Ising model on the cation lattice of the Th₃P₄ structure type, with J₁, J₂, J₃, J₄, J₅ and h

The infinite cation lattice of the Th₃P₄ structure type has sites (1,0,−2), (−2,1,0), (2,3,0), (0,−2,1), (3,0,2), (0,2,3), repeated with periods (4,4,4), (4,−4,4) and (−4,4,4), with metric R² = x² + y² + z². Each site has a spin σ = ±1, and H = Σ J σᵢσⱼ − Σ h σᵢ, counting each pair once, with couplings labelled by symmetry class.

class | R² | example | pairs per site
1 | 14 | (−2,1,0) to (0,−2,1) | 4
2 | 20 | (−2,1,0) to (2,3,0) | 2
3 | 30 | (−2,1,0) to (3,0,2) | 4
4 | 46 | (6,1,0) to (0,−2,1) | 4
5 | 48 | (1,0,−2) to (−3,4,2) | 4

Bound the ground-state energy per site, E₀, for (J₁, J₂, J₃, J₄, J₅, h) = (4, −3, −1, 3, 4, 6), (12, −5, 10, 8, 6, 242), (20, 11, 10, 7, 12, 110) and (12, −1, 5, 3, 3, 14).

With spatial averages M = ⟨σ⟩ and C = ⟨σᵢσⱼ⟩, the energy per site is E = 4J₁C₁ + 2J₂C₂ + 4J₃C₃ + 4J₄C₄ + 4J₅C₅ − hM. An inequality that holds in every state of a small cluster can be averaged over all the cluster's symmetry images. That makes it a linear constraint on these moments in any configuration, periodic or not. Below, a, b, c, … are the values on a cluster's sites, in order, and brackets give the classes of their pairs. Each step adds a constraint that the last optimum violates, and minimizes E again. The steps were picked from a wider search, with the final certificate known.

For (4, −3, −1, 3, 4, 6), E = −6M + 16C₁ − 6C₂ − 4C₃ + 12C₄ + 16C₅. Term by term, E ≥ −60 at the moments (M, C₁, C₂, C₃, C₄, C₅) = (1, −1, 1, 1, −1, −1).
On the pair a (1,0,−2), b (−3,4,2) [in class 5], L₁ = ⟨(1−a)(1−b)⟩ = 1 − 2M + C₅ ≥ 0. It was −2 at the last optimum; now linear programming gives E ≥ −54 at (0, −1, 1, 1, −1, −1).
On the triangle a (4,−2,−1), b (−2,1,0), c (0,2,3) [bc in class 1; ab in 4; ac in 5], ⟨(a+b+c)²⟩ = 3 + 2C₁ + 2C₄ + 2C₅ ≥ 1, as the sum is odd, so L₂ = 1 + C₁ + C₄ + C₅ ≥ 0. It was −2; now E ≥ −30 at (0, −1, 1, 1, 1, −1).
On (1,0,−2), (−2,1,0), (0,−2,1) [all pairs in class 1], (a+b+c)² ≥ 1 gives L₃ = 1 + 3C₁ ≥ 0. It was −2; now E ≥ −82/3 at (0, −1/3, 1, 1, 1/3, −1).
On (−2,1,0), (2,3,0), (−2,−1,4) [ab, ac in 2; bc in 5], (b+c−a)² ≥ 1 gives L₄ = 1 − 2C₂ + C₅ ≥ 0. It was −2; now E ≥ −24 at (2/3, −1/3, 2/3, 1, −1, 1/3).
On (−2,1,0), (0,−2,1) [in class 1], L₅ = ⟨(1−a)(1−b)⟩ = 1 − 2M + C₁ ≥ 0. It was −2/3; now E ≥ −68/3 at (1/3, −1/3, 1/3, 1, −1/3, −1/3).
On (−2,1,0), (0,6,1), (3,0,2) [ab, ac in 3; bc in 4], (b+c−a)² ≥ 1 gives L₆ = 1 − 2C₃ + C₄ ≥ 0. It was −4/3; now E ≥ −20 at (1/3, −1/3, 1/3, 1/3, −1/3, −1/3).
On the tetrahedron a (1,0,−2), b (−2,1,0), c (0,−2,1), d (−3,4,2) [ab, ac, bc, bd in 1; cd in 4; ad in 5], ⟨(a+b+c+d−1)²⟩ = 5 − 8M + 8C₁ + 2C₄ + 2C₅ ≥ 1, so L₇ = 2 − 4M + 4C₁ + C₄ + C₅ ≥ 0. It was −4/3, but (0, −1/3, 0, 2/3, 1/3, −1) still reaches −20.
On (−2,1,0), (3,0,2), (2,5,4) [ab, bc in 3; ac in 5], (a−b+c)² ≥ 1 gives L₈ = 1 − 2C₃ + C₅ ≥ 0. It was −4/3; now E ≥ −18 at (1/4, 0, 1/4, 1/4, −1/2, −1/2).
On a (1,0,−2), b (6,1,0), c (3,0,2), d (5,4,2), e (0,2,3) [bc, bd, ce in 1; ac, cd in 2; ab, ae, de in 3; be in 4; ad in 5], ⟨(b+c+e−a−d)²⟩ = 5 + 2C₁ − 4C₂ − 6C₃ + 2C₄ + 2C₅ ≥ 1, so L₉ = 2 + C₁ − 2C₂ − 3C₃ + C₄ + C₅ ≥ 0. It was −1/4; now E ≥ −268/15 at (1/5, −1/15, 1/5, 1/5, −1/3, −3/5).
The certificate is E + 268/15 = (1/3)L₁ + (152/15)L₂ + (37/15)L₄ + (4/3)L₇ + (6/5)L₈ + (8/15)L₉, in which no term is negative. From above, a search of periodic cells suggests σ = −1 only where z ≡ 0, 2 mod 5 (30-site cell). Per cell 64 of 120, 24 of 60, 48 of 120, 80 of 120 and 96 of 120 pairs are antiparallel, which matches the optimum, so E₀ = −268/15.
Relative to the ordering energy (a uniformly random configuration’s energy minus this one’s), 268/15, the gap went 236%, 202%, 68%, 53%, 34%, 27%, 12%, 12%, 0.75%, 0, and dropping one constraint reopens it to 0.75% (L₁), 73% (L₂), 23% (L₄), 7.0% (L₇), 4.5% (L₈) or 0.75% (L₉). For general couplings the multipliers are (16J₄ + 3h − 16J₁)/6 on L₁, (6J₂ + 12J₃ + 40J₄ + 24J₅ − 4J₁ − 3h)/15 on L₂, (16J₁ − 9J₂ + 12J₃ − 40J₄ + 24J₅ − 3h)/15 on L₄, (4J₁ − 4J₄)/3 on L₇, (16J₁ + 6J₂ − 8J₃ − 40J₄ + 24J₅ − 3h)/10 on L₈ and (40J₄ + 3h − 16J₁ − 6J₂ − 12J₃ − 24J₅)/15 on L₉. Varying J₅ alone, the proof holds for 7/2 ≤ J₅ ≤ 13/3.

For (12, −5, 10, 8, 6, 242), E = −242M + 48C₁ − 10C₂ + 40C₃ + 32C₄ + 24C₅. With L₁ to L₉, E ≥ −252 at (1, 1, 1, −1, −1, 1).
On (−2,1,0), (3,0,2) [in class 3], L₁₀ = ⟨(1−a)(1−b)⟩ = 1 − 2M + C₃ ≥ 0. It was −2; now E ≥ −148 at (3/5, 1/5, 3/5, 1/5, −3/5, 1/5).
On (6,1,0), (0,−2,1) [in class 4], L₁₁ = ⟨(1−a)(1−b)⟩ = 1 − 2M + C₄ ≥ 0. It was −4/5; now E ≥ −126 at (1/2, 0, 1/2, 0, 0, 0).
On a (1,0,−2), b (−4,−2,−1), c (−2,1,0), d (−3,4,2), e (0,2,3) [ac, bc, cd, ce, de in 1; ab, ae in 3; bd in 4; ad, be in 5], ⟨(a+b+c+d+e−2)²⟩ = 9 − 20M + 10C₁ + 4C₃ + 2C₄ + 4C₅ ≥ 1, so L₁₂ = 4 − 10M + 5C₁ + 2C₃ + C₄ + 2C₅ ≥ 0. It was −1; now E ≥ −612/5 at (3/5, 1/5, 3/5, 1/5, 1/5, 1/5).
On a (1,0,−2), b (4,−2,−1), c (2,3,0), d (0,−2,1), e (5,4,2), f (0,2,3), g (6,−1,4), add these lines, whose means follow the arrows:
  d − 3(a + c + g) − 4(b + e + f) → −20M
  ab + ac + ce + cf → 4C₁
  −(bd + df) → −2C₂
  2ef + af + bc + bg + eg → 6C₃
  2be + fg → 3C₄
  2bf + ae + cg → 4C₅
  ag − de → 0, in a further class 7, with R² = 62
Over 2⁷ states the least sum is −9, so L₁₃ = 9 − 20M + 4C₁ − 2C₂ + 6C₃ + 3C₄ + 4C₅ ≥ 0. It was −4/5; now E ≥ −120 at (2/3, 1/3, 2/3, 1/3, 1/3, 1/3).
The certificate is E + 120 = 10L₁ + 2L₄ + 36L₅ + 22L₁₀ + 23L₁₁ + 3L₁₃. Take σ = −1 only where x ≡ 0 mod 8 (12-site cell). Per cell 16 of 48, 4 of 24, 16 of 48, 16 of 48 and 16 of 48 pairs are antiparallel, which matches the optimum, so E₀ = −120.
Relative to the ordering energy, 120, the gap went 110%, 23%, 5.0%, 2.0%, 0, and dropping one constraint reopens it to 3.7% (L₁), 0.95% (L₄), 19% (L₅), 18% (L₁₀), 9.4% (L₁₁) or 2.0% (L₁₃). As C₃ = 1/3 − (1/2)L₁ − (1/6)L₄ − (2/3)L₅ − (1/2)L₁₁ + (1/6)L₁₃, any configuration within ε of E₀ has 1/3 − (1/12)ε ≤ C₃ ≤ 1/3 + (1/18)ε.

For (20, 11, 10, 7, 12, 110), E = −110M + 80C₁ + 22C₂ + 40C₃ + 28C₄ + 48C₅. With L₁ to L₁₃, E ≥ −338/3 at (−2/15, −1/3, −1, −1, 1/3, −1).
On (1,0,−2), (−2,1,0), (−3,4,2) [ab, bc in 1; ac in 5], (a+b+c)² ≥ 1 gives L₁₄ = 1 + 2C₁ + C₅ ≥ 0. It was −2/3; now E ≥ −110 at (0, 0, −1, −1, 0, −1).
On the tetrahedron a (1,0,−2), b (2,3,0), c (−3,4,2), d (−2,−1,4) [ab in 1; bc, cd in 3; ad in 4; ac, bd in 5], ⟨(a+b+c+d−1)²⟩ = 5 − 8M + 2C₁ + 4C₃ + 2C₄ + 4C₅ ≥ 1, so L₁₅ = 2 − 4M + C₁ + 2C₃ + C₄ + 2C₅ ≥ 0. It was −2; now E ≥ −262/3 at (0, −1/3, −1, −2/3, −1, 1/3).
On a (1,0,−2), b (−4,−2,−1), c (−2,1,0), d (0,−2,1), e (−3,4,2), f (0,2,3), add:
  −(a + b + c + d + e + f) → −6M
  ac + ad + bc + cd + ce + cf + ef → 7C₁
  bd + df → 2C₂
  ab + af → 2C₃
  be + de → 2C₄
  ae + bf → 2C₅
Over 2⁶ states the least sum is −3, so L₁₆ = 3 − 6M + 7C₁ + 2C₂ + 2C₃ + 2C₄ + 2C₅ ≥ 0. It was −4; now E ≥ −62 at (0, 0, −1, −1/2, 1, −1).
On a (4,2,−3), b (1,0,−2), c (−1,4,−2), d (2,3,0), e (0,−2,1), f (3,0,2), add:
  −(a + b + c + d + e + f) → −6M
  ab + ad + bd + be + cd + df + ef → 7C₁
  bc + bf → 2C₂
  ac + af + de → 3C₃
  ce → C₄
  ae + cf → 2C₅
Over 2⁶ states the least sum is −3, so L₁₇ = 3 − 6M + 7C₁ + 2C₂ + 3C₃ + C₄ + 2C₅ ≥ 0. It was −3/2; now E ≥ −1018/17 at (0, 3/17, −1, −1/17, −1/17, −1).
On a (1,0,−2), b (−4,−2,−1), c (−2,1,0), d (2,3,0), e (0,−2,1), f (−3,4,2), g (0,2,3), k (−2,−1,4), add:
  −(a + b + c + d + e + f + g + k) → −8M
  ac + ad + ae + bc + ce + cf + cg + dg + ek + fg + gk → 11C₁
  be + cd + ck + eg → 4C₂
  ab + ag + de + df + fk → 5C₃
  ak + bf + ef → 3C₄
  2dk + af + bg → 4C₅
Over 2⁸ states the least sum is −5, so L₁₈ = 5 − 8M + 11C₁ + 4C₂ + 5C₃ + 3C₄ + 4C₅ ≥ 0. It was −26/17; now E ≥ −400/7 at (1/7, −1/7, 1/21, 1/21, 1/21, −5/7).
The certificate is E + 400/7 = (68/7)L₁ + (2/7)L₁₄ + 8L₁₅ + (50/7)L₁₆ + (1/7)L₁₇ + (13/7)L₁₈. Take σ = −1 only where z ≡ 0, 1, 2 mod 7 (42-site cell). Per cell 96 of 168, 40 of 84, 80 of 168, 80 of 168 and 144 of 168 pairs are antiparallel, which matches the optimum, so E₀ = −400/7.
Relative to the ordering energy, 400/7, the gap went 97%, 93%, 53%, 8.5%, 4.8%, 0, and dropping one constraint reopens it to 7.9% (L₁), 0.059% (L₁₄), 10% (L₁₅), 4.9% (L₁₆), 0.10% (L₁₇) or 4.8% (L₁₈). The simpler choice of σ = −1 only at (1,0,−10), (0,2,−5), (−2,−1,−4), (2,5,−4), (4,2,−3), (3,0,2), (5,4,2), (0,2,3), (−2,−1,4), (−2,1,8), (0,−2,9), (3,0,10), with periods (8,0,0), (0,8,0), (4,4,20) (30-site cell) has moments (1/5, −2/15, 0, 1/15, 2/15, −3/5), so the certificate's nonzero terms are L₁₄ = 2/15, L₁₅ = 2/15, L₁₆ = 1/15 and L₁₈ = 4/15, and it lies (2/7)·(2/15) + 8·(2/15) + (50/7)·(1/15) + (13/7)·(4/15) = 218/105 above the lower bound.

For (12, −1, 5, 3, 3, 14), E = −14M + 48C₁ − 2C₂ + 20C₃ + 12C₄ + 12C₅. With L₁ to L₁₈, E ≥ −122/3 at (−1/3, −1/3, 2/3, −1, −1, 1/3).
On the sites of L₈, (a+b+c)² ≥ 1 gives L₁₉ = 1 + 2C₃ + C₅ ≥ 0. It was −2/3; now E ≥ −115/3 at (0, −1/3, 5/6, −5/6, −1, 2/3).
On (6,1,0), (0,−2,1), (3,0,2) [ac, bc in 1; ab in 4], (a+b+c)² ≥ 1 gives L₂₀ = 1 + 2C₁ + C₄ ≥ 0. It was −2/3; now E ≥ −32 at (1/9, −1/3, 7/9, −7/9, −1/3, 5/9).
On a (4,2,−3), b (−1,4,−2), c (2,3,0), d (0,−2,1), e (3,0,2) [ac, bc, ce, de in 1; ab, ae, cd in 3; bd in 4; ad, be in 5], ⟨(a+b+c+d+e)²⟩ = 5 + 8C₁ + 6C₃ + 2C₄ + 4C₅ ≥ 1, so L₂₁ = 2 + 4C₁ + 3C₃ + C₄ + 2C₅ ≥ 0. It was −8/9; now E ≥ −1420/51 at (11/51, −1/3, 43/51, −29/51, −1/3, 35/51).
On the sites of L₆, (a+b+c)² ≥ 1 gives L₂₂ = 1 + 2C₃ + C₄ ≥ 0. It was −8/17; now E ≥ −79/3 at (1/6, −1/3, 2/3, −1/3, −1/3, 1/3).
On a (2,5,−4), b (4,2,−3), c (1,0,−2), d (−1,4,−2), e (4,6,−1), f (−2,1,0), g (6,1,0), k (0,6,1), l (3,0,2), m (5,4,2), o (0,2,3), p (2,5,4), add:
  −2(a + b + c + d + e + f + g + k + l + m + o + p) → −24M
  2(ab + bc + df + dk + em + gm + lo + op) + ad + ae + bg + cf + fo + gl + kp + mp → 24C₁
  2(ac + ak + cg + eg + ep + fk + fl + lp) + bd + bl + bm + co + de + do + km + mo → 24C₃
  2(am + bf + dp + go) + ce + ck + el + kl → 12C₄
  2(bk + cm + dl + eo) + af + ag + fp + gp → 12C₅
Over 2¹² states the least sum is −16, so L₂₃ = 4 − 6M + 6C₁ + 6C₃ + 3C₄ + 3C₅ ≥ 0. It was −1; now E ≥ −24 at (1/15, −1/3, 7/15, −1/15, −1/3, −1/15).
The certificate is E + 24 = (20/3)L₃ + L₄ + 3L₂₀ + 2L₂₁ + (7/3)L₂₃. Take σ = −1 only where x ≡ 1, 2, 3, 5, 7 mod 8 (12-site cell). Per cell 32 of 48, 4 of 24, 32 of 48, 32 of 48 and 16 of 48 pairs are antiparallel, and the moments are (0, −1/3, 2/3, −1/3, −1/3, 1/3), so E₀ = −24.
Relative to the ordering energy, 24, the gap went 69%, 60%, 33%, 16%, 9.7%, 0, and dropping one constraint reopens it to 36% (L₃), 3.7% (L₄), 6.7% (L₂₀), 11% (L₂₁) or 9.7% (L₂₃). The simpler choice of σ = −1 only where x ≡ 1 mod 2 (6-site cell) has moments (1/3, −1/3, 1, −1/3, −1/3, 1), so the certificate's nonzero term is L₂₁ = 4/3, and it lies 2·(4/3) = 8/3 above the lower bound.

The searches whose results were kept took 2 s.